A stack of three layers of electrons and holes

Fermions with the Coulomb interaction fill parallel planes, each with density 1/(πr_s²) and a neutralizing background in that plane, with no tunnelling. In Hartree units, we bound the ground-state energy per particle, ε, for d = 1, 2 and 5.

Layer | Height z | Charge | r_s | Flavours | Principal masses
1 | 0 | −1 | 3 | 6 | 2, 8
2 | d | −1 | 3 | 1 | 5, 20
3 | 2d | 1 | 4 | 2 | 1, 9

Bounds on ε are rounded outwards (lower ones down, upper ones up). Gaps and the trial's gain come from the printed numbers.

A layer with ν flavours has kinetic energy at least t = 1/(ν m r_s²), and its Fermi sea has the exchange energy −8/(3π√ν r_s), with m the masses' geometric mean and exchange reduced by the ellipse. From above, each layer is independently a sea, a polarized sea or a crystal (a polarized determinant of Gaussians on a triangular lattice). Let x be its share of the particles.

Layer | Share x | t | Exchange | Best state | Kinetic | Potential
1 | 16/41 | 0.00463 | −0.112 | crystal | 0.0601 | −0.3247
2 | 16/41 | 0.0111 | −0.275 | crystal | 0.0329 | −0.3377
3 | 9/41 | 0.0104 | −0.139 | crystal | 0.0498 | −0.2358
So Σxt = 0.0084 and ε ≤ −0.263.

From below (Onsager, Lieb–Narnhofer), smear each charge of layer i, and its background, over a ball of radius Rᵢ, and let zᵢⱼ be the layers' distances. By Newton's theorem that can only lower repulsion, and leaves attraction alone if Rᵢ + Rⱼ ≤ zᵢⱼ. The smeared energy is positive, once the self-energies 3x/(5R) are added. A sheet's potential is −2πn|z|, so unsmearing the backgrounds costs xᵢ⟨|zᵢⱼ + h − h′| − zᵢⱼ⟩/r_s,j² for each ordered pair of layers, h and h′ being heights in their balls. Within a layer that's 18xR/(35r_s²). For hollow shells 3/5 and 18/35 become 1/2 and 2/3.

d = 1 | 1 | 2 | 3
R | 1.58 | 0.58 | 0.42
R/r_s | 0.53 | 0.19 | 0.11
self-energy | 0.1482 | 0.4037 | 0.3136
own background | 0.0352 | 0.0129 | 0.0030
Opposite charges about touch for 1–3 (1.58 + 0.42 ≤ 2) and 2–3 (0.58 + 0.42 ≤ 1). The overlap 1–2 (1.58 + 0.58 > 1) costs 0.0047. So ε ≥ 0.0084 − 0.8655 − 0.0511 − 0.0047, which certifies −0.913.

d = 2 | 1 | 2 | 3
R | 2.75 | 1.12 | 0.88
R/r_s | 0.92 | 0.37 | 0.22
self-energy | 0.0851 | 0.2091 | 0.1497
own background | 0.0613 | 0.0250 | 0.0062
Opposite charges about touch for 2–3 (1.12 + 0.88 ≤ 2). The overlap 1–2 (2.75 + 1.12 > 2) costs 0.0050. So ε ≥ 0.0084 − 0.4439 − 0.0925 − 0.0050, which certifies −0.533.

d = 5 | 1 | 2 | 3
R | 3.2 | 2.5 | 2.5
R/r_s | 1.1 | 0.83 | 0.63
self-energy | 0.0732 | 0.0937 | 0.0527
own background | 0.0714 | 0.0557 | 0.0176
Opposite charges about touch for 2–3 (2.5 + 2.5 ≤ 5). The overlap 1–2 costs less than 0.0001. So ε ≥ 0.0084 − 0.2196 − 0.1447 − 0.0001, which certifies −0.356.

ε ≥ | d = 1 | d = 2 | d = 5
equal shells | −1.026 (R = 0.5) | −0.559 (R = 1) | −0.359 (R = 2.5)
unequal shells | −0.792 | −0.490 | −0.359
unequal balls | −0.913 | −0.533 | −0.356
best gap/0.271, the trial's gain over Σxt | 195% | 84% | 34%